Closed-walk bounds for the Γ-matrix Kitaev model on a bond-depleted square lattice, K = (1, 1, 1)

Spins 3/2, each with five anticommuting Hermitian matrices Γ that square to 1, sit on an infinite square lattice with 1/3 of its bonds removed. Its 2D cell has three sites (A, B1, B2), and A(1,0) is A shifted by (1,0) cells. Each cell's four bonds form three symmetry classes:
class 1, K₁ = 1: A–A(1,0) (making chains)
class 2, K₂ = 1: B1–B2(0,1) (making dimers)
class 3, K₃ = 1: A–B1, A–B2 (making three-site paths)
A site uses a different Γ for each of its bonds in H = Σ K ΓᵢΓⱼ. Bound the ground-state energy per site, e, without assuming a flux sector.

Bounds are rounded outwards (lower ones down, upper ones up), and any percentage after “over” down. Gaps come from the printed bounds.

Kitaev's mapping turns H into free Majorana fermions with conserved bond signs uᵢⱼ = −uⱼᵢ = ±1. For the best signs, e = −⟨|ε|⟩/2, averaged over the eigenvalues ε of Mᵢⱼ = iKuᵢⱼ. Row sums show |ε| ≤ 4. The moments μₙ = ⟨εⁿ⟩ count closed walks, and odd loops cancel against their reverses. Let w₁, w₂, w₃ be the mean product of iu around these loops, from −1 (π flux) to 1:
w₁: A–B1–B2(0,1)–A(0,1)–A(1,1)–B2(1,1)–B1(1,0)–A(1,0), one octagon a cell
w₂: A–B1–B2(0,1)–A(0,1)–A(1,1)–A(2,1)–B2(2,1)–B1(2,0)–A(2,0)–A(1,0), one decagon a cell
w₃: A–B1–B2(0,1)–A(0,1)–A(1,1)–A(2,1)–A(3,1)–B2(3,1)–B1(3,0)–A(3,0)–A(2,0)–A(1,0), one dodecagon a cell
With ΣK² = 4 at A and 2 at B1,
  μ₂ = 8/3
  μ₄ = 40/3
  μ₆ = 248/3
  μ₈ = 1688/3 + (16/3)w₁
  μ₁₀ = 4016 + (320/3)w₁ + (20/3)w₂
  μ₁₂ = 88432/3 + 1440w₁ + 176w₂ + 8w₃

Cauchy–Schwarz gives e ≥ −√μ₂/2 ≥ −0.8165. An even polynomial that touches t = |ε| from above at 1 and 5/2 uses more:
  1475 + 2211t² − 272t⁴ + 16t⁶ − 3430t = (t − 1)²(2t − 5)²(59 + 28t + 4t²) ≥ 0.
Averaging gives 3430⟨|ε|⟩ ≤ 5067 for any flux. So e ≥ −5067/6860 > −0.7387.

For a trial sector, take u = 1 along each bond as listed, but −1 on A–A(1,0), repeated by (1,0) and (0,2). Then w₁ = −1, w₂ = 1 and w₃ = −1, and this sector has μ₄ = 40/3 and μ₆ = 248/3. Hölder's inequality gives e ≤ −√(μ₂³/μ₄)/2 ≤ −0.5962, and polynomials under |ε| of degree 8, 12, 16, 20 and 60 give −0.6794, −0.7021, −0.7099, −0.7152 and −0.7205. An uncertified band sum is −0.7208.

Any even polynomial above |ε| on [0, 4] bounds e from below once every loop is given its worst flux. A linear program picks one of each degree, and Sturm's theorem checks it. The last two columns describe the uncertified optimum, and like the gap they use the loop relations.
degree | loop types | e ≥ | with loop relations | relative gap to −0.7205 | touches at t | w₁, w₂, w₃
2 | 0 | −0.8165 | −0.8165 | 13% | 1.6 | –
4 | 0 | −0.7842 | −0.7842 | 8.8% | 1.5, 4.0 | –
6 | 0 | −0.7384 | −0.7384 | 2.5% | 1.0, 2.6 | –
8 | 1 | −0.7356 | −0.7356 | 2.1% | 1.0, 2.5, 4.0 | −1
10 | 2 | −0.7278 | −0.7278 | 1.0% | 0.8, 1.9, 2.7 | −1, 1
12 | 3 | −0.7270 | −0.7270 | 0.90% | 0.8, 1.8, 2.7, 4.0 | −1, 1, −1
14 | 5 | −0.7240 | −0.7238 | 0.46% | 0.7, 1.4, 2.3, 2.8 | −1, 1, −1
16 | 9 | −0.7236 | −0.7235 | 0.42% | 0.6, 1.4, 2.3, 2.8, 4.0 | −1, 1, −1
18 | 18 | −0.7231 | −0.7224 | 0.26% | 0.6, 1.2, 2.0, 2.5, 2.8 | −1, 1, −1
20 | 34 | −0.7231 | −0.7223 | 0.25% | 0.6, 1.2, 2.0, 2.5, 2.8 | −1, 1, −1
Loops of types 1 and 2 merge into one of type 3, whose sign is their product. That relation requires −w₁ + w₂ + w₃ ≤ 1. Without the relations, the optimum at degree 14 has w₁ = −1, w₂ = 1 and w₃ = 1, which makes the left side 3.

The best lower bound is the table's entry for degree 20 with loop relations, from a separate polynomial that isn't printed. So −0.7223 ≤ e ≤ −0.7205. At degree 20 with the loop relations, w₁ ≥ −0.61 would force e ≥ −0.7204, so over 80% of those octagons have π flux; and w₂ ≤ 0.4 would force e ≥ −0.7204, so over 70% of those decagons have zero flux; and w₃ ≥ −0.13 would force e ≥ −0.7204, so over 56% of those dodecagons have π flux.